Relaxation rate of a birth–death process with stimulated and spontaneous emission

A count n = 0, 1, 2, … rises by one at rate b(n) = 6(n + 1) (stimulated and spontaneous emission) and falls by one at rate d(n) = n(n + 6) (recombination with an excess partner). Bound the generator's gap Δ, with no cut-off on n.

Bounds are rounded outwards (lower ones down, upper ones up), and the constant B in Hardy's inequality is rounded up. Percentages come from the printed bounds.

For any observable f, the differences f(n+1) − f(n) decay under a tridiagonal matrix whose row n is −d(n), a(n) = b(n) + d(n+1), −b(n+1). Constants drop out, so its lowest level is Δ. A positive trial vector with successive ratios v(n) gives Chen's Barta-type bound Δ ≥ inf κ(n), κ = a(n) − d(n)/v(n−1) − b(n+1)v(n).
With v = 1, κ = 2n + 1, and runs 1, 3, 5, 7, 9, 11, …. Its least value is at n = 0, so Δ ≥ 1.

From π(n+1)/π(n) = b(n)/d(n+1), the equilibrium π runs 0.290, 0.248, 0.186, 0.124, 0.075, 0.041, 0.020, 0.0094, 0.0040, …, with median 1. Hardy's inequality gives Δ ≥ 1/(4B), where B is the largest product of a tail's probability and the resistance Σ1/(πb) between it and the median. From the unrounded π, the largest on each side are 1/b(0) = 1/6 for n = 0 and 0.276 × 0.634 for n ≥ 3. So Δ ≥ 1/(4 × 0.175) ≥ 1.42.

To force κ ≥ x, take p(n) = b(n+1)v(n) from the pivots p(n) = a(n) − x − b(n)d(n)/p(n−1):
n | b | d | a | p at x = 4.7, rounded down | at 4.9, up
0 | 6 | 0 | 13 | 8.3 | 8.1
1 | 12 | 7 | 28 | 13.1 | 12.8
2 | 18 | 16 | 45 | 18.3 | 17.6
3 | 24 | 27 | 64 | 23.8 | 22.3
4 | 30 | 40 | 85 | 29.8 | 26.3
5 | 36 | 55 | 108 | 36.8 | 27.9
6 | 42 | 72 | 133 | 46.1 | 19.8
7 | 48 | 91 | 160 | 60.5 | −65.5
8 | 54 | 112 | 189 | – | –
As p(7) ≥ b(8), continue with v = 1. Then κ(8 + j) − 4.7 ≥ 2j + 12.3 ≥ 0, so Δ ≥ 4.7. The pivot −65.5 shows that a finite block has a level at or below 4.9, so Δ ≤ 4.9.

The same two tests, with x optimized:
pivots kept | tail v | Δ ≥ | Δ ≤ | width over the best upper bound | seconds
2 | 1 | 2.21 | 8.66 | 135% | 0.02
4 | 1 | 3.94 | 5.89 | 41% | 0.02
6 | 1 | 4.62 | 5.08 | 9.6% | 0.02
9 | 1 | 4.7781 | 4.811 | 0.69% | 0.02
11 | 1 | 4.78531 | 4.7894 | 0.085% | 0.02
13 | 1 | 4.78604 | 4.78645 | 0.0086% | 0.02
15 | 1 | 4.78610 | 4.78614 | <0.001% | 0.02

So 4.78610 ≤ Δ ≤ 4.78614, a width of under 0.001% of the upper bound. Hardy reaches 30% of that bound, and v = 1 reaches 21%. The test function n has ⟨b⟩/Var n ≈ 16.4/2.98, about 1.15 times that bound (uncertified).